Anharmonic zero-point energy of BrBO

In dimensionless normal coordinates q ∈ ℝ⁴, without rotational and Coriolis terms, model BrBO by H = Σωᵢ(pᵢ² + qᵢ²)/2 + V₃ + V₄ + 0.8Σqᵢ⁶, with pᵢ = −i∂ᵢ. In cm⁻¹, ω₁ = 1985 (B–O stretch), ω₂ = 542 (B–Br stretch), ω₃ = 384 (bend) and ω₄ = 384 (bend), and

V₃ = −92q₁³ − 66q₁²q₂ + 28q₁q₂² + 163(q₁q₃² + q₁q₄²) − 20q₂³ + 37(q₂q₃² + q₂q₄²),
V₄ = 6.9q₁⁴ + 3.3q₁²q₂² − 38(q₁²q₃² + q₁²q₄²) + q₂⁴ − 2.9(q₂²q₃² + q₂²q₄²) + 7.9(q₃⁴ + q₄⁴) + 16q₃²q₄².

These are the leading terms, rounded, of a fit to B3LYP/def2-TZVPP gradients, and the sextic wall is added by hand. Bound the lowest eigenvalue E. All claims are about this model, not about experiment.

Bounds, including any figure marked "at least", are rounded outwards (lower ones down, upper ones up), and the threshold for t is rounded up. Widths and percentages come from the printed numbers.

The wall is needed. Without it, the potential along q = t(−1, 0, 1, 0) is 1184.5t² − 71t³ − 23.2t⁴, negative beyond t = 5.78, so a wave packet moved out there has arbitrarily low energy.

The harmonic ground state has energy 1647.5, plus ¾(6.9 + 1 + 15.8) + ¼(3.3 − 76 − 5.8 + 16) = 2.15 from V₄ and 6 from the wall. So E ≤ 1655.65. At second order, V₃'s mean slopes lower this by 39²/3970 + 26²/1084 = 1.007, and its three-quantum states by 6.904 (2.413 from q₁q₃²). The result, 1647.739, is no bound.

For polynomials Wᵢ(q), ‖(∂ᵢ + Wᵢ)ψ‖² ≥ 0 says that pᵢ² ≥ ∂ᵢWᵢ − Wᵢ². So E ≥ L if the potential plus Σωᵢ(∂ᵢWᵢ − Wᵢ²)/2 − L is a sum of squares. A semidefinite program finds W and Gram matrices of sizes 16, 8, 8 and 3, which are then made exact and checked. The slack is the distance from L to the best upper bound, 1647.27, relative to the 8.38 by which the harmonic state lies above that.

terms in Wᵢ | coefficients | L | slack | time
linear | 8 | 1004.7 | 7670% | 200 ms
linear, and qᵢ², qᵢ³ | 14 | 1394.9 | 3010% | 100 ms
any quadratic (without qᵢ³) | 22 | 1507.0 | 1670% | 100 ms
cubic in qᵢ and one other mode | 42 | 1644.2 | 37% | 200 ms
any cubic | 48 | 1644.3 | 35% | 200 ms

Ritz's method gives E ≤ 1654.18 with up to 2 quanta (15 states), 1647.36 with up to 4 quanta (70 states), 1647.29 with up to 6 quanta (210 states) and 1647.27 with up to 14 quanta (3060 states).

The last certificate's largest terms are

W₁ ≈ 0.997q₁ + 0.056q₃² + 0.056q₄² − 0.046q₁² − 0.031q₁q₂
W₂ ≈ 1.009q₂ − 0.058 − 0.036q₂² + 0.032q₃² + 0.032q₄²
W₃ ≈ 0.997q₃ + 0.138q₁q₃ + 0.05q₂q₃ − 0.031q₁²q₃ + 0.017q₃³
W₄ ≈ 0.997q₄ + 0.138q₁q₄ + 0.05q₂q₄ − 0.031q₁²q₄ + 0.017q₄³

To first order, 163q₁q₃² calls for 2·163/2753 = 0.12 as the coefficient of q₁q₃ in W₃; the optimum has 0.14. The dual program is a relaxation: it minimizes the energy over moments of q that obey just these inequalities. The next table gives the fall in L when one Wᵢ alone is kept linear, and uncertified moments for linear W / cubic W / the best Ritz state.

mode | loss | ⟨q⟩ | ⟨q²⟩ | ⟨q⁴⟩
1 (1985) | 300 | −0.172 / −0.021 / −0.021 | 0.900 / 0.511 / 0.508 | 11.40 / 0.80 / 0.77
2 (542) | 12 | −0.008 / 0.048 / 0.047 | 0.523 / 0.502 / 0.499 | 3.74 / 0.76 / 0.74
3 (384) | 2.3 | 0 | 1.010 / 0.500 / 0.495 | 14.37 / 0.78 / 0.72
4 (384) | 2.3 | 0 | 1.010 / 0.500 / 0.495 | 14.37 / 0.78 / 0.72

Of the first row's slack, the second row (one-mode terms) removes 61%, and the fourth (those and pairs of modes) 99.52%. For this model of BrBO, 1644.3 ≤ E ≤ 1647.27, a width of 0.18% of E. The harmonic value 1647.5 is too high by at least 0.23, and the second-order one is too high by at least 0.46. With the wall raised from 0.8, the same methods give [1651.7, 1658.2] (width 6.5) at 2.4 and [1673, 1690] (width 17) at 8.

Gaps and ratios use the printed bounds unless stated. Intermediate decimals and uncertified values are each rounded from full precision, but the second-order result uses the printed terms. The final lower bound is the row 'any cubic', and needs its whole certificate, not just the terms printed.